The best order of 6 unequal inverse-square repellers in a linear harmonic trap

6 classical particles move on the x axis: 5 of kind A (charge q = 2, trap energy 0.5x²) and 1 of kind B (charge q = 3, trap energy 0.5x²). A pair at distance r adds qq′/r². Find the order in the ground state, and enclose its energy E₀.

Bounds, including the cost of other orders, are rounded outwards (lower ones down, upper ones up), and the closest rival's energy down and its slack up. Percentages come from the printed bounds.

Clusters first. Write each trap energy as kx²/2. The k total 6, so Lagrange's identity bounds the trap energy below by Σ_pairs kk′r²/12, and each pair can be minimized alone.
pair | number | energy | best r | minimum
AA | 10 | (1/12)r² + 4/r² | 2.632 | 1.1547
AB | 5 | (1/12)r² + 6/r² | 2.913 | 1.4142
So E₀ ≥ 18.61. The sum of a triple's three such pair energies has the minimum (certified as below) AAA 4.243 (×10), AAB 4.771 (×10). Each pair lies in 4 triples, and dividing the total by 4 gives E₀ ≥ 22.53. The 15 clusters of 4, divided by 6, give 25.82. The 6 clusters of 5, divided by 4, give 28.72.

In a fixed order each pair energy is convex in x′ − x, so it lies above its tangent at trial positions, a constant force 2qq′/r³. The particles then decouple. With G the net force on one from the others, minimizing kx²/2 − Gx gives E ≥ E_trial − Σ (kx − G)²/(2k) for that whole order. Take AAAAAB at −3.35, −1.92, −0.65, 0.58, 1.85, 3.49. For each later particle, a row gives the distance, the pair energy and the force on that particle.
A₁ | 1.43, 1.95609, 2.7358 | 2.7, 0.5487, 0.4064 | 3.93, 0.25899, 0.1318 | 5.2, 0.14793, 0.0569 | 6.84, 0.12824, 0.0375
A₂ | 1.27, 2.48, 3.9055 | 2.5, 0.64, 0.512 | 3.77, 0.28143, 0.1493 | 5.41, 0.205, 0.0758
A₃ | 1.23, 2.64393, 4.2991 | 2.5, 0.64, 0.512 | 4.14, 0.35007, 0.1691
A₄ | 1.27, 2.48, 3.9055 | 2.91, 0.70854, 0.487
A₅ | 1.64, 2.23081, 2.7205
particle | G | kx | slack
A₁ | −3.3684 | −3.35 | 0.00017
A₂ | −1.9068 | −1.92 | 8.7×10⁻⁵
A₃ | −0.6683 | −0.65 | 0.00017
A₄ | 0.5504 | 0.58 | 0.00044
A₅ | 1.9032 | 1.85 | 0.0014
B₆ | 3.4899 | 3.49 | 5.0×10⁻⁹
The rows' pair energies sum to 3.03995 + 3.60643 + 3.634 + 3.18854 + 2.23081, and the trap adds 15.63520. The minimum for AAAAAB is therefore in [31.3326, 31.3350].

trial for AAAAAB | lower | upper | gap/E₀
equal spacing 1.4 from −3.5, matched to the equilibrium | 24.2 | 32.0 | 25%
equilibrium rounded to 0.1 | 29.3 | 31.5 | 7.0%
equilibrium rounded to 0.01 | 31.3326 | 31.3350 | 0.0077%
equilibrium rounded to 0.001 | 31.33448 | 31.33481 | 0.0011%
Measured from the final upper bound, the cluster bounds leave 41%, 28%, 18% and 8.3%.

The closest rival, AAAABA, taken at −3.39, −1.96, −0.69, 0.54, 1.96, 3.54, has the unbalanced forces 0.014, 0.031, −0.048, −0.084, 0.111, −0.024, so it can't go below its energy less its slack, 32.482 − 0.012 = 32.47. Certifying all 3 orders (up to reflection) at their equilibria, in interval arithmetic, took under 0.01 s.
rank | order | spacings | E, at least
1 | AAAAAB | 1.43, 1.27, 1.23, 1.27, 1.64 | 31.33479
2 | AAAABA | 1.43, 1.27, 1.23, 1.43, 1.58 | 32.48
3 | AAABAA | 1.43, 1.27, 1.38, 1.41, 1.42 | 32.96
The first equilibrium's energy is at most 31.33480. So 31.33479 ≤ E₀ ≤ 31.33480, and the ground state is AAAAAB. Any inequivalent order costs at least 1.1 more, about 3.5% of E₀.